Contact wells on a line

(a) A particle on the line has H = −d²/dx² − Σgᵢδ(x − xᵢ) (ħ²/2m = 1), with g = (3, 2, 1/2, 1) at the points 0, 1, 2, 3. Enclose the lowest energy E₀.
(b) As in (a), with g = (3, 2, 2, 1).
(c) As in (a), with g = (3, 2, 3, 1).

Bounds are rounded outwards (lower ones down, upper ones up). Gaps and percentages come from the rounded numbers as printed.

(a) At fixed values v on the wells, the least ∫(ψ′² + κ²ψ²) is κv·Mv. A stretch of length L adds coth κL to M's diagonal at both ends and −1/sinh κL between them, and a half-line adds 1. So E₀ ≥ −κ² exactly when κM − diag g ≥ 0, and as no off-diagonal entry is positive it is enough that κ(Mv)ᵢ ≥ gᵢvᵢ for one positive v. Rational e^κ makes M rational.

κ = ln 6 gives (coth, 1/sinh) = (37/35, 12/35) for L = 1. With v = (1, 1, 1, 1),
  (12/7) ln 6 ≥ 3, as (Mv)₁ = 72/35 − 12/35 = 12/7
  (10/7) ln 6 ≥ 2, as (Mv)₂ = −12/35 + 74/35 − 12/35 = 10/7
  (10/7) ln 6 ≥ 1/2, as (Mv)₃ = −12/35 + 74/35 − 12/35 = 10/7
  (12/7) ln 6 ≥ 1, as (Mv)₄ = −12/35 + 72/35 = 12/7
so E₀ ≥ −ln²6 > −3.211.

κ = ln 5 gives (coth, 1/sinh) = (13/12, 5/12) for L = 1. With v = (19, 10, 3, 1),
  (425/12) ln 5 ≥ 57, as (Mv)₁ = 475/12 − 25/6 = 425/12
  (25/2) ln 5 ≥ 20, as (Mv)₂ = −95/12 + 65/3 − 5/4 = 25/2
  (23/12) ln 5 ≥ 3/2, as (Mv)₃ = −25/6 + 13/2 − 5/12 = 23/12
  (5/6) ln 5 ≥ 1, as (Mv)₄ = −5/4 + 25/12 = 5/6
so E₀ ≥ −ln²5 > −2.591.

κ = ln(9/2) gives (coth, 1/sinh) = (85/77, 36/77) for L = 1. Then v = (2, 1, 0, 0) has Mv = (288/77, 14/11, −36/77, 0), and κv·Mv = (576/77 + 14/11) ln(9/2) < 12 + 2 = Σgv². So E₀ ≤ −ln²(9/2) < −2.262.

So −2.591 ≤ E₀ ≤ −2.262, a gap of 13% of |E₀|. Numerically (uncertified) E₀ ≈ −2.5731. On the same scale the lower bounds −3.211 and −2.591 miss it by 25% and 0.70%, and the upper by 12%.

(b) κ = ln(11/2) gives (coth, 1/sinh) = (125/117, 44/117) for L = 1. With v = (4, 3, 2, 1),
  (836/117) ln(11/2) ≥ 12, as (Mv)₁ = 968/117 − 44/39 = 836/117
  (54/13) ln(11/2) ≥ 6, as (Mv)₂ = −176/117 + 250/39 − 88/117 = 54/13
  (36/13) ln(11/2) ≥ 4, as (Mv)₃ = −44/39 + 500/117 − 44/117 = 36/13
  (154/117) ln(11/2) ≥ 1, as (Mv)₄ = −88/117 + 242/117 = 154/117
so E₀ ≥ −ln²(11/2) > −2.91.

κ = ln 5 gives (coth, 1/sinh) = (13/12, 5/12) for L = 1. Then v = (3, 2, 1, 0) has Mv = (65/12, 8/3, 4/3, −5/12), and κv·Mv = (65/4 + 16/3 + 4/3) ln 5 < 27 + 8 + 2 = Σgv². So E₀ ≤ −ln²5 < −2.59.

So −2.91 ≤ E₀ ≤ −2.59, a gap of 12% of |E₀|. Numerically (uncertified) E₀ ≈ −2.635. On the same scale the lower bound misses it by 10%, and the upper by 1.7%.

(c) κ = ln 8 gives (coth, 1/sinh) = (65/63, 16/63) for L = 1. With v = (1, 1, 1, 1),
  (16/9) ln 8 ≥ 3, as (Mv)₁ = 128/63 − 16/63 = 16/9
  (14/9) ln 8 ≥ 2, as (Mv)₂ = −16/63 + 130/63 − 16/63 = 14/9
  (14/9) ln 8 ≥ 3, as (Mv)₃ = −16/63 + 130/63 − 16/63 = 14/9
  (16/9) ln 8 ≥ 1, as (Mv)₄ = −16/63 + 128/63 = 16/9
so E₀ ≥ −ln²8 > −4.33.

κ = ln 6 gives (coth, 1/sinh) = (37/35, 12/35) for L = 1. With v = (4, 3, 4, 1),
  (36/5) ln 6 ≥ 12, as (Mv)₁ = 288/35 − 36/35 = 36/5
  (18/5) ln 6 ≥ 6, as (Mv)₂ = −48/35 + 222/35 − 48/35 = 18/5
  (248/35) ln 6 ≥ 12, as (Mv)₃ = −36/35 + 296/35 − 12/35 = 248/35
  (24/35) ln 6 ≥ 1, as (Mv)₄ = −48/35 + 72/35 = 24/35
so E₀ ≥ −ln²6 > −3.22.

κ = ln 5 gives (coth, 1/sinh) = (13/12, 5/12) for L = 1. Then v = (1, 1, 1, 0) has Mv = (5/3, 4/3, 7/4, −5/12), and κv·Mv = (5/3 + 4/3 + 7/4) ln 5 < 3 + 2 + 3 = Σgv². So E₀ ≤ −ln²5 < −2.59.

So −3.22 ≤ E₀ ≤ −2.59, a gap of 22% of |E₀|. Numerically (uncertified) E₀ ≈ −2.904. On the same scale the lower bounds −4.33 and −3.22 miss it by 49% and 11%, and the upper by 11%.